Hydrogen in a lens-shaped cavity and an electric field

Hard paraboloids keep an electron to r + z < 2 and r − z < 3, with H = −½∇² − 1/r + 0.2z, in atomic units. Enclose E, the lowest level with L_z = 2, in the 3D continuum.

Bounds are rounded outwards (lower ones down, upper ones up), as are the least and greatest ratios before they are added. Gaps come from the printed numbers.

The cavity runs from z = −1.5 to 1, so the free atom gives E ≥ −1/18 − 0.3.

With ξ = r + z, η = r − z and ψ = (x + iy)² f(ξ)g(η), r(H − ε)ψ/ψ = α(ξ) + β(η) − 1, where
  αf = −ξf″ − 3f′ + (0.05ξ² − ½εξ)f,
  βg = −ηg″ − 3g′ + (−0.05η² − ½εη)g.
For positive f and g that vanish at the wall, min α + min β ≥ 1 proves E ≥ ε, and max α + max β ≤ 1 proves E ≤ ε, since (H − ε)ψ/ψ then has one sign (Barta). Put ξ = 2t in f and η = 3t in g, with derivatives in t from now on. When a quotient's numerator and denominator are expanded in t^j(1 − t)^(n − j), it is a weighted mean of the ratios of their coefficients.

At ε = 3.8:
  αf = −½t f″ − 1.5f′ − (3.8t − 0.2t²)f, and a finite α needs f″(1) = −3f′(1),
  f = (1 − t)(13 − 2t − 8t² + 3t³) = 13 − 15t − 6t² + 11t³ − 3t⁴,
  α = (22.5 − 2.9t − 25.8t² + 30t³ − 13t⁴ + 0.6t⁵)/(13 − 2t − 8t² + 3t³),
  with ratios 22.5/13 ≈ 1.731, 109.6/63 ≈ 1.740, 187.6/114 ≈ 1.646, 160.2/97 ≈ 1.652, 70.5/39 ≈ 1.808, 11.4/6 ≈ 1.900.
  3βg = −t g″ − 3g′ − (17.1t + 1.35t²)g, and a finite β needs g″(1) = −3g′(1),
  g = (1 − t)(2 + 2t + t² − 5t³ + 2t⁴) = 2 − t² − 6t³ + 7t⁴ − 2t⁵,
  β = (−26.2t + 61.1t² − 89.8t³ + 84.15t⁴ − 27.45t⁵ − 2.7t⁶)/[3(2 + 2t + t² − 5t³ + 2t⁴)],
  with ratios 0/6 ≈ 0.000, −26.2/42 ≈ −0.624, −69.9/123 ≈ −0.568, −107.4/177 ≈ −0.607, −80.65/129 ≈ −0.625, −15.15/45 ≈ −0.337, −0.9/6 ≈ −0.150.
Since 1.64 − 0.63 > 1, E ≥ 3.8.

At ε = 4.1:
  αf = −½t f″ − 1.5f′ − (4.1t − 0.2t²)f,
  f = (1 − t)(21 − t − 16t² + 6t³) = 21 − 22t − 15t² + 22t³ − 6t⁴,
  α = (33 + 6.9t − 63.7t² + 65.4t³ − 27.8t⁴ + 1.2t⁵)/(21 − t − 16t² + 6t³),
  with ratios 33/21 ≈ 1.5714, 171.9/104 ≈ 1.6529, 293.9/190 ≈ 1.5468, 245.7/162 ≈ 1.5167, 104.5/65 ≈ 1.6077, 15/10 ≈ 1.5000.
  6βg = −2t g″ − 6g′ − (36.9t + 2.7t²)g,
  g = (1 − t)(7 + 12t − 2t² − 15t³ + 5t⁴ + t⁵) = 7 + 5t − 14t² − 13t³ + 20t⁴ − 4t⁵ − t⁶,
  β = (−30 − 64.3t + 122.3t² − 334.6t³ + 462.9t⁴ − 144t⁵ − 50.4t⁶ − 2.7t⁷)/[6(7 + 12t − 2t² − 15t³ + 5t⁴ + t⁵)],
  with ratios −30/42 ≈ −0.7143, −274.3/366 ≈ −0.7495, −893.5/1302 ≈ −0.6863, −1737.6/2400 ≈ −0.7240, −1988.5/2460 ≈ −0.8083, −1134.4/1398 ≈ −0.8114, −272.4/408 ≈ −0.6676, −40.8/48 ≈ −0.8500.
Since 1.653 − 0.667 < 1, E ≤ 4.1.

Polynomials fitted to flatten α and β do better, and are checked exactly. Numerical solutions guide the fits and each ε. The ranges are taken at ε ≈ E, and gaps are relative to the rise 4.01 above the free level. Degree 2 gave no enclosure.
degree | range of α | range of β | lower | upper | relative gap | seconds
3 | 0.97 | 1.3 | 3.6 | 5.6 | 0.50 | 0.1
4 | 0.025 | 0.52 | 3.73 | 4.24 | 0.13 | 0.1
6 | 7.9e-4 | 0.021 | 3.944 | 3.963 | 0.0047 | 0.1
8 | 1.1e-5 | 4.0e-4 | 3.95270 | 3.95306 | 9.0e-5 | 0.1
11 | 5.2e-9 | 3.4e-7 | 3.95288027 | 3.95288056 | 7.2e-8 | 0.2
15 | 9.9e-15 | 1.9e-11 | 3.952880414539 | 3.952880414558 | 4.7e-12 | 0.3
α and β approach the separation constants 1.640 and −0.640 (uncertified).

Varying the limit on r + z:
limit on r + z | lower | upper
1.4 | 5.722978 | 5.722979
1.8 | 4.416280 | 4.416281
2 | 3.952880 | 3.952881
2.8 | 2.761073 | 2.761074